¹⁹¹Pb in the i13/2–p3/2–f5/2–p1/2 shell model with a Gaussian force, spin 9/2

¹⁹¹Pb is modelled as nine neutrons outside an inert ¹⁸²Pb core, in the finite basis of the orbits 0i13/2, 2p3/2, 1f5/2 and 2p1/2 at ε = 0, 0.7, 1 and 1.6 MeV. They interact only through the force v exp(−r₁₂²/b²), for oscillator orbitals of length b, with v = −24 MeV in spin singlets and 0 MeV in triplets. Bound E, the lowest of the 9,970 levels with spin I = 9/2 and either parity.

Bounds are rounded outwards (lower ones down, upper ones up). Gaps come from the printed numbers, and each set of other percentages is rounded to sum to 100%, counting any unlisted rest.

Some diagonal elements of the interaction V, in MeV:
i13/2–i13/2, J = 0, 2, 4, 6, 8, 10, 12: −1.05, −0.63, −0.33, −0.21, −0.14, −0.10, −0.09
i13/2–p3/2, J = 5…8: −0.40, −0.05, −0.15, 0
i13/2–f5/2, J = 4…9: −0.02, −0.06, −0.04, −0.13, −0.07, −0.48
p3/2–p3/2, J = 0, 2: −1.03, −0.33
p3/2–f5/2, J = 1…4: 0, −0.12, −0.08, −0.48
f5/2–f5/2, J = 0, 2, 4: −0.75, −0.30, −0.13
Between J = 0 pairs in i13/2, p3/2, f5/2, p1/2, V ≈ [−1.05, −0.19, −0.34, −0.13; −0.19, −1.03, −0.38, −0.73; −0.34, −0.38, −0.75, −0.27; −0.13, −0.73, −0.27, −0.51].

Average over all determinants of (i13/2)⁹. Pair counts times means of the unrounded V are 36·(−0.1821) for i13/2–i13/2. With Σε = 0, this centroid, taken without regard to spin, is −6.56.

H is the sum over 36 pairs of V + (ε₁ + ε₂)/8, whose lowest eigenvalues are at least −1.708 (J = 0⁺), −0.986 (J = 2⁺), −0.917 (J = 0⁺) and −0.594 (J = 2⁺). So E ≥ 36·(−1.708) ≥ −61.49. By Sasaki's bound one pair state holds at most (9 − 1)/2 = 4 pairs, so filling the multiplets gives E ≥ 4·(−1.708) + 20·(−0.986) + 4·(−0.917) + 8·(−0.594) ≥ −34.98.

Minimizing ⟨H⟩ over two-body density matrices that obey necessary conditions gives a lower bound. Coupled to good angular momentum, the matrix has 67 entries, with ⟨I²⟩ = 99/4 (which fixes the spin only on average). D, Q and G require ⟨O†O⟩ ≥ 0 for O = aa, a†a† and a†a, and T1 and T2 require ⟨O†O + OO†⟩ ≥ 0 for a†a†a† and a†a†a, in blocks labelled by the rank and parity of O. Where a row's optimum clearly violates a block not yet imposed, one is named.
conditions | blocks, largest size | E ≥ | gap | violated eigenvalue | time
D | 15, 6 | −51.47 | 4436% | G(1⁺): −7.9 | 30 ms
DQ | 30, 6 | −44.94 | 3777% | G(1⁺): −3.5 | 60 ms
DG | 35, 9 | −8.86 | 132% | T2(7/2⁺): −0.21 | 80 ms
DQG | 50, 9 | −8.86 | 132% | T2(7/2⁺): −0.21 | 0.1 s
+T1 | 80, 16 | −8.84 | 130% | T2(15/2⁺): −0.16 | 0.3 s
+T2 | 115, 50 | −8.53 | 99% | – | 1 s
From above, diagonalization in the better parity sector (67,708 states, 16 s) gives −7.55. So −8.53 ≤ E ≤ −7.55 MeV, with the lower bound from the +T2 row, whose own certificate isn't printed. Gaps to that upper bound are shares of 0.99 MeV, the trial state's gain below the centroid.

In the trial state, the DQG certificate's squares make up its gap of 1.31 MeV (G 87%, D 13%). Of its 20 G blocks, these matter most. Listed, from unrounded values, are the lowest eigenvalue at the DQ optimum, the MeV lost if the block is dropped, its squares' value in the trial state, and the main transitions in its leading square.
block | eigenvalue | loss | value | transitions
(1⁺) | −3.50 | 5.5 | 0.03 | 27% p3/2→p3/2, 24% f5/2→f5/2, 15% i13/2→i13/2
(3⁺) | −3.50 | 0.32 | 0.33 | 69% i13/2→i13/2, 20% p3/2→p3/2, 4% f5/2→f5/2
(4⁻) | −1.12 | 0.31 | 0.11 | 90% f5/2→i13/2, 10% i13/2→f5/2
(5⁺) | −3.44 | 0.15 | 0.24 | 97% i13/2→i13/2
(5⁻) | −1.13 | 0.14 | 0.13 | 51% p3/2→i13/2, 30% f5/2→i13/2, 14% i13/2→p3/2
(2⁺) | −3.50 | 0.050 | 0.02 | 30% p1/2→p3/2, 22% f5/2→p3/2, 16% f5/2→p1/2
(6⁻) | −1.13 | 0.040 | 0.06 | 51% p1/2→i13/2, 24% f5/2→i13/2, 16% p3/2→i13/2
(4⁺) | −3.47 | 0.021 | 0.03 | 73% f5/2→p3/2, 19% p3/2→f5/2, 8% i13/2→i13/2

The orbits' occupations (uncertified), and the number of pairs in the fullest J = 0 state:
optimum | i13/2 | p3/2 | f5/2 | p1/2 | pairs
DQ | 3.05 | 2.00 | 2.95 | 1.00 | 27.64
DQG | 6.06 | 1.29 | 1.28 | 0.37 | 2.60
+T1 | 6.19 | 1.22 | 1.24 | 0.35 | 2.59
+T2 | 7.95 | 0.50 | 0.45 | 0.09 | 2.56
diagonalization | 8.52 | 0.23 | 0.20 | 0.05 | 1.00

With ⟨H⟩ ≤ −7.55 added, the last rung proves that the lowest state has, on average, 4.48 to 9.00 nucleons in i13/2, 0.00 to 3.05 in p3/2, 0.00 to 2.47 in f5/2 and 0.00 to 1.13 in p1/2.